Lower bounds from spin-reflection positivity for a 12-site piece of the triangular lattice in the attractive Hubbard model

The sites, with one orbital each, lie on a triangular grid:

           1
 2   3   4   5   6   7   8
   9      10  11      12

The 17 nearest-neighbour bonds are 2–3–…–8, 10–11, 1–4, 1–5, 2–9, 3–9, 4–10, 5–10, 5–11, 6–11, 7–12 and 8–12. The Hamiltonian is H = −t Σ hᵢⱼ + U Σ nᵢ↑nᵢ↓, where hᵢⱼ = Σσ (c†ᵢσ cⱼσ + h.c.) hops along a bond. Here t = −1 and U = −3, so energies are in units of |t|.

E(N) is the lowest energy of this finite lattice model with N electrons. We certify E(4) and its even neighbours.

Bounds are rounded outwards (lower ones down, upper ones up), unless marked ≈. Differences and percentages come from the printed numbers, and errors marked < are rounded up.

Every multiplet of 4 electrons has a state with two of each spin. Its amplitudes form a 66×66 matrix W, indexed by the up and down occupations a and b. H acts as L(W) = TW + WT + D∘W, where T is the one-body operator for two spinless fermions, ∘ multiplies entries and D(a, b) = −3a·b. So D is minus a Gram matrix.

Replacing a Hermitian W by |W| can't raise that term and changes no other, so some lowest state has W₀ ⪰ 0 (Lieb). If W ≻ 0 and L(W) ⪰ eW, then E(4) tr(W₀W) = tr(W₀L(W)) ≥ e tr(W₀W). This matrix form of Barta's bound needs only 66×66 factorizations for 4,356 amplitudes. The one-electron levels are −2.048, −1.892, −1.381, −1 (three times), −0.443, 0.198, 1, 2.015, 2.219 and 3.331. W = 1 has L(W) = 2T − 6, so the lowest two give e ≈ 2×(−3.940) − 6 = −13.880. The best determinant found gives −10.06327 and a converged Lanczos vector −10.55487. Errors below are measured from the latter, as shares of the correlation energy between the two, 0.49160.

The matrix exp(−βT) is a number-projected BCS state, and multiplying its entries by exp(−gD), a Gutzwiller factor, keeps it positive. With tr W² = 1 and δ = 10⁻⁷ added to the diagonal, the largest e and the Rayleigh quotient bracket E(4) (a dash is below −100):

β | g = 0 | g = 0.05 | g = 0.1 | g = 0.2 | g = 0.3
0.3 | [−11.7, −9.3] | [−11.9, −9.1] | [−12.1, −8.9] | [−12.5, −8.3] | [−12.8, −7.8]
0.5 | [−24, −9.78] | [−11.28, −9.74] | [−11.46, −9.59] | [−11.9, −9.1] | [−12.3, −8.5]
0.7 | [−69, −9.85] | [−17.0, −9.94] | [−11.11, −9.90] | [−11.49, −9.55] | [−11.9, −9.0]
1.5 | [–, −9.83] | [−33, −10.10] | [−15.8, −10.25] | [−11.09, −10.19] | [−11.27, −9.76]
3 | [–, −9.69] | [−40, −9.99] | [−22, −10.21] | [−14.7, −10.34] | [−13.0, −10.08]
10 | [–, −9.4] | [−65, −9.78] | [−46, −10.02] | [−34, −10.22] | [−29, −10.06]

The best lower bound here, at β = 1.5 and g = 0.2, errs by 109%, and the best upper bound, at β = 3 and g = 0.2, by 44%. The latter state's own lower bound is worse than that of W = 1. Lanczos vectors grown from W = 1 needn't be positive, so δ is tuned for their lower bounds.

steps | least eigenvalue of W | δ | E(4) ≥ | error | E(4) ≤ | error
4 | −0.01 | 0.03 | −11.25 | 141% | −9.843 | 145%
8 | −0.03 | 0.1 | −11.38 | 168% | −10.462 | 19%
12 | −0.005 | 0.3 | −12.07 | 308% | −10.543 | 2.4%
16 | −9×10⁻⁵ | 0.01 | −11.81 | 255% | −10.5532 | 0.34%
24 | −3×10⁻⁶ | 3×10⁻⁴ | −10.96 | 82% | −10.55486 | 0.0020%
32 | 6×10⁻⁵ | 10⁻⁵ | −10.567 | 2.5% | −10.55487 | <0.003%

After 78 Lanczos steps, W's eigenvalues begin 0.856, 0.330, 0.208, 0.176 and 0.143. With δ = 10⁻⁹ it proves −10.55488 ≤ E(4) ≤ −10.55487, in 0.05 s. Other sectors go the same way.

N | size of W | free electrons | E(N) ≥ | E(N) ≤ | E(N) − E(N − 2)
2 | 12 | −4.096 | −5.3266 | −5.3265 | –
4 | 66 | −7.880 | −10.5549 | −10.5548 | [−5.2284, −5.2282]
6 | 220 | −10.642 | −15.3052 | −15.3051 | [−4.7504, −4.7502]
8 | 495 | −12.642 | −19.6013 | −19.6012 | [−4.2962, −4.2960]

So at N = 4 the next pair costs 0.4778 to 0.4782 more than the last, against 1.022 for free electrons.